Temple's bound for LiHe₂H₃⁹⁺ as a piece of the simple cubic lattice

Nuclei 1–6, of charges 1, 3, 2, 1, 1, 2, are fixed at (0,0,0), (0,0,1), (0,1,1), (0,2,1), (1,1,1) and (2,1,1), in units of 1.2. An electron in ℝ³, at distances r₁, …, r₆ from them, has H = −½Δ − 1/r₁ − 3/r₂ − 2/r₃ − 1/r₄ − 1/r₅ − 2/r₆ in atomic units. We enclose its ground energy E from a trial function's mean ⟨H⟩ and variance σ².

Bounds are rounded outwards (lower ones down, upper ones up), and gaps come from the printed numbers. Each basis's ⟨H⟩ and Eckart's numerator are rounded up, and ρ and Eckart's denominator down.

The point group is C₁, and no two sites are equivalent. The distances, which the sums use unrounded, are
site | to 1 | to 2 | to 3 | to 4 | to 5 | to 6 | others' charge/distance, summed | ⟨H⟩ in its 1s orbital
1 | 0 | 1.2 | 1.70 | 2.68 | 2.08 | 2.94 | 5.21 | −5.07
2 | 1.2 | 0 | 1.2 | 2.4 | 1.70 | 2.68 | 4.25 | −8.74
3 | 1.70 | 1.2 | 0 | 1.2 | 1.2 | 2.4 | 5.59 | −7.47
4 | 2.68 | 2.4 | 1.2 | 0 | 1.70 | 2.68 | 4.62 | −4.68
5 | 2.08 | 1.70 | 1.2 | 1.70 | 0 | 1.2 | 6.17 | −5.77
6 | 2.94 | 2.68 | 2.4 | 2.68 | 1.2 | 0 | 3.50 | −5.47

If ρ is at most the next level, then ⟨(H−E)(H−ρ)⟩ ≥ 0, so E ≥ ⟨H⟩ − σ²/(ρ − ⟨H⟩) once ⟨H⟩ < ρ. Birman–Schwinger with N Sturmian shells on each of the 6 sites and a bounded tail certifies these floors under the first three levels:
N | lowest | second | third | time
2 | −14.3 | −11.0 | −11.0 | 30 ms
4 | −10.3 | −7.84 | −6.82 | 70 ms
6 | −9.37 | −7.37 | −6.11 | 0.3 s
8 | −9.120 | −7.235 | −6.011 | 1.8 s
So take ρ = −7.24.

As a first trial function u, add up
2e^(−0.8r₂²) + 10e^(−6r₂²);
e^(−0.8r₃²) + 2e^(−6r₃²).
With T = −½Δ and V = T − H, normalized u has ⟨T⟩ = 3.47, ⟨V⟩ = 11.99, ‖Tu‖² = 39.7, 2⟨Tu,Vu⟩ = 136.0 and ⟨V²⟩ = 192.1. So ⟨H⟩ is in [−8.53, −8.52] and σ² = ‖Hu‖² − ⟨H⟩² ≈ 39.7 − 136.0 + 192.1 − 72.7, from unrounded integrals, is at most 23.1, which gives E ≥ −8.53 − 23.1/1.28 ≥ −26.6.

Now give each site Gaussians with exponents 0.15×2.5ʲ, j = 0–31 for s, 1–10 for p, 1–6 for d and 2–4 for f; the interval integrals take 16 s. Temple uses the Ritz vector, and Lehmann's bound is Temple's maximized over the basis, which grows in j or in angular momentum, whichever gives the smaller σ². The split is the percentage of σ² within 0.05 of a site, from 0.05 to 0.5, and beyond 0.5 (uncertified).
basis | size | ⟨H⟩ | σ² ≤ | split | Temple | Lehmann | its gap/(−E)
s, j≤3 | 24 | −8.375 | 16.1 | 39/52/9 | −22.57 | −18.18 | 110%
sp, j≤3 | 78 | −8.478 | 15.3 | 41/52/7 | −20.84 | −16.26 | 87%
sp, j≤6 | 150 | −8.916 | 14.5 | 88/12/<1 | −17.57 | −12.88 | 44%
sp, j≤10 | 246 | −8.933 | 3.06 | 98/1/1 | −10.75 | −9.98 | 12%
sp, j≤15 | 276 | −8.933 | 0.350 | 91/3/6 | −9.14 | −9.11 | 2.0%
sp, j≤20 | 306 | −8.9339 | 0.0659 | 52/16/32 | −8.973 | −8.969 | 0.39%
spd, j≤20 | 486 | −8.9357 | 0.0345 | 94/2/4 | −8.957 | −8.956 | 0.23%
spd, j≤25 | 516 | −8.93577 | 0.00536 | 62/15/23 | −8.9390 | −8.9388 | 0.034%
spd, j≤31 | 552 | −8.93577 | 0.00231 | 11/35/54 | −8.9372 | −8.9370 | 0.014%
spdf, j≤31 | 678 | −8.935826 | 0.000640 | 36/29/35 | −8.93621 | −8.93615 | 0.0036%
In the last row Temple's bound is 0.000640/1.70 ≈ 0.00038 under ⟨H⟩, and beats the Sturmian floor −9.120.

Raising the top exponent from 1431 to 139698 divides σ² by 8.7 and lifts Temple's bound by 1.6, while the unrounded ⟨H⟩ moves by 8×10⁻⁵. A missing cusp costs variance in proportion to (charge × ψ)² at the site. The best ψ has |ψ| = 0.13 at {1}, |ψ| = 2.7 at {2}, |ψ| = 0.59 at {3}, |ψ| = 0.024 at {4}, |ψ| = 0.092 at {5} and |ψ| = 0.010 at {6}, which, counting every site, predicts shares of <1%, 98%, 2%, <1%, <1% and <1%; within 0.05 of the sites, the row sp, j≤10 has <1%, 98%, 2%, <1%, <1% and <1%. In the row sp, j≤6, Lehmann's vector cuts Temple's error, measured from −8.935826, 2.2-fold although only 61% of it is the wanted state; 37% is the last row's second Ritz state, at −7.13.

Leaving out some of the 678 functions moves the two unrounded bounds as follows:
left out | ⟨H⟩ rises by | Lehmann falls by
j>10 | 8.0×10⁻⁵ | 0.99
exponents up to 0.375 | 7.2×10⁻⁶ | 4.3×10⁻⁵
p | 0.0059 | 0.053
d | 0.0013 | 0.010
f | 5.3×10⁻⁵ | 0.00080
those on {1} | 0.00061 | 0.0091
those on {2} | 0.60 | 0.69
those on {3} | 0.023 | 0.023
those on {4} | 1.7×10⁻⁵ | 0.00027
those on {5} | 0.00031 | 0.0026
those on {6} | 8.2×10⁻⁶ | 6.1×10⁻⁵

The second level's floor from N = 2, −11.0, is under E itself and can't serve as ρ. With ρ = −7.84 from N = 4, Temple's last gap would be 0.00058 in place of 0.00038. Lehmann's method with two levels under ρ = −6.02 gives E ≥ −8.93602. Its floor for the second level, with the second Ritz value, puts that level in [−7.13296, −7.13273], which is [1.80286, 1.80329] above E. By Eckart's inequality, at most (⟨H⟩ − E)/(ρ − E) ≤ 0.00020/1.69 ≤ 0.00012 of the last Ritz vector's squared norm lies outside the true state. Altogether −8.93602 ≤ E ≤ −8.935826.